Ground-space overlaps and the gap of a qutrit chain with a matrix-product ground state

On an infinite chain with the states |0⟩, |1⟩, |2⟩, Ω has amplitudes ⋯A(s₁)A(s₂)⋯, where
A(0) = [[2,0], [0,−1]]
A(1) = [[2,2], [0,1]]
A(2) = [[1,2], [1,−1]]
In H = Σhᵢ, each h projects 2 adjacent sites on the kernel of their density matrix in Ω. Bound the bulk gap Δ.

All bounds are rounded outwards (lower ones down, upper ones up). Percentages come from the printed bounds.

The entries of A(s₁)A(s₂) give the 2-site states that occur in Ω:
(1,1): 4|00⟩ + 4|01⟩ + 2|02⟩ + 4|10⟩ + 4|11⟩ + 4|12⟩ + 2|20⟩ + 2|21⟩ + 3|22⟩
(1,2): 4|01⟩ + 4|02⟩ − 2|10⟩ + 6|11⟩ + 2|12⟩ − 2|20⟩ + 4|21⟩
(2,1): −|02⟩ + |12⟩ + 2|20⟩ + 2|21⟩
(2,2): |00⟩ − |01⟩ + |02⟩ − |10⟩ + |11⟩ − |12⟩ + |20⟩ + |21⟩ + 3|22⟩
They span 4 of 9 dimensions. Products of length 2 span all 2×2 matrices and 3 sites have exactly 4 zero-energy states. So on any longer stretch those differ only by their end indices, and Ω is the infinite chain's only one.

Lower bounds. Let εₘ be the least nonzero level of m consecutive terms with open ends. Terms more than 1 apart commute, so their products are ≥ 0, and ‖h‖ ≤ 1. Squaring the block and adding its translates, as Knabe did, then gives Δ ≥ (mεₘ − 1)/(m − 1), which no length below makes positive. Gosset and Mozgunov's weights j(m + 1 − j) on the terms give (35/32)(ε₅ − 1/7) at m = 5. A semidefinite program also finds a γ for which H² − γH splits into positive m-term pieces and positive distant products, so Δ ≥ γ.
m | largest matrix | εₘ ≥ | Gosset–Mozgunov | unknowns in the program | γ | seconds
2 | 27 | 0.1799 | none | 15 | fails (≈ −0.16) | <0.01
3 | 81 | 0.1667 | none | 276 | 0.179 | 0.08
4 | 243 | 0.1712 | none | 3003 | 0.2325 | 8
5 | 729 | 0.1733 | 0.0332 | – | not run | 0.4

The transfer map E(X) = ΣA(s)XA(s)ᵀ is [[9,6,6,8], [1,−1,2,0], [1,2,−1,0], [1,−1,−1,3]] on X₁₁,X₁₂,X₂₁,X₂₂. From (x + 3)(x + 1)(x − 3)(x − 11) = 0 its top eigenvalue is λ = 11, with left eigenvector L = [[2,1], [1,2]] and right R = [[10,1], [1,1]]. The next in modulus is 3, so the correlation length is 0.770.

Inner products of n-site ground states are entries of Eⁿ:
E²: [[101,52,52,96], [10,11,2,8], [10,2,11,8], [10,2,2,17]]
E³: [[1109,562,562,1096], [111,45,72,104], [111,72,45,104], [111,45,45,131]]
E⁴: [[12201,6120,6120,12160], [1220,661,580,1200], [1220,580,661,1200], [1220,580,580,1281]]
They fix δ = ‖G_XY G_YZ − G_XYZ‖, where G projects on the zero-energy states of adjacent stretches X, Y, Z. Following Fannes, Nachtergaele and Werner, cover the chain by blocks XY of m terms, s = |X| = |Z| sites apart. Each is at least εₘ(1 − G), and those projectors add up to an operator with gap at least 1 − 2δ. Averaging over the s placements gives Δ ≥ (s/m)εₘ(1 − 2δ):
2+1+2 sites: δ ≤ 0.652, no bound
2+2+2 sites: δ ≤ 0.202, Δ ≥ (2/3)·0.1667·0.596 ≥ 0.0662
3+2+3 sites: δ ≤ 0.191, Δ ≥ (3/4)·0.1712·0.618 ≥ 0.0793
3+3+3 sites: δ ≤ 0.0449, Δ ≥ (3/5)·0.1733·0.9102 ≥ 0.0946
Nachtergaele's martingale method instead sorts an excitation by the leftmost site Z at which it leaves the ground space. If YZ has n sites and m terms, X is infinite and δ√n < 1, then Δ ≥ εₘ(1 − δ√n)²/m:
∞+2+1 sites: δ ≤ 0.196, δ√3 ≤ 0.34, Δ ≥ 0.1799·0.66²/2 ≥ 0.0391
∞+3+1 sites: δ ≤ 0.0685, δ√4 ≤ 0.137, Δ ≥ 0.1667·0.863²/3 ≥ 0.0413
∞+4+1 sites: δ ≤ 0.0162, δ√5 ≤ 0.037, Δ ≥ 0.1712·0.963²/4 ≥ 0.0396
∞+5+1 sites: δ ≤ 0.00531, δ√6 ≤ 0.014, Δ ≥ 0.1733·0.986²/5 ≥ 0.0336

One site has density matrix [[26,28,21], [28,38,27], [21,27,24]]/88. A single mode Σₓe^(ikx)(Oₓ − ⟨O⟩)Ω is orthogonal to Ω, so Δ is at most its energy f/S, where f and S are the Fourier sums over all x of ⟨O₀†HOₓ⟩ and of the connected Cₓ = ⟨O₀†Oₓ⟩. Cₓ and S come from unrounded values:
O | ⟨O⟩ | C₀, C₁, C₂ | f | k | S | Δ ≤
|0⟩⟨0| | 13/44 | 403/1936, 51/1936, −63/21296 | 0.2444 + 0.07366 cos k | 2π/3 | 0.1851 | 1.13
|0⟩⟨1| | 7/22 | 40/121, 3/484, 9/5324 | 0.331 + 0.102 cos k | π | 0.324 | 0.707
|0⟩⟨2| | 21/88 | 0.216, −249/7744, 0.0124 | 0.2209 − 0.009563 cos k | π | 0.3105 | 0.743
|1⟩⟨0| | 7/22 | 47/242, 3/484, 9/5324 | 0.2241 + 0.009849 cos k | 0 | 0.2088 | 1.13
|1⟩⟨1| | 19/44 | 475/1936, −21/1936, 9/21296 | 0.290 − 0.0429 cos k | 0 | 0.224 | 1.11
|1⟩⟨2| | 27/88 | 0.179, 21/704, −9/7744 | 0.198 + 0.0629 cos k | 2π/3 | 0.152 | 1.10
|2⟩⟨0| | 21/88 | 0.239, −249/7744, 0.0124 | 0.218 − 0.00883 cos k | π | 0.333 | 0.682
|2⟩⟨1| | 27/88 | 0.338, 21/704, −9/7744 | 0.3484 + 0.04772 cos k | 0 | 0.3978 | 0.996
|2⟩⟨2| | 3/11 | 24/121, 0, 0 | 0.225 + 0.00154 cos k | π | 24/121 | 1.13
Optimizing a plane wave of one tensor that replaces the A's on 1, 2, 3, 4, 5 sites (8, 24, 72, 216, 648 parameters, 2 s) gives Δ ≤ 0.254, 0.2370, 0.2360, 0.2359, 0.2358 at k = π.

So 0.2325 ≤ Δ ≤ 0.2358, a width of 1.4% of the upper bound. Overlapping blocks reach 40% of the upper bound, and the martingale method 18%.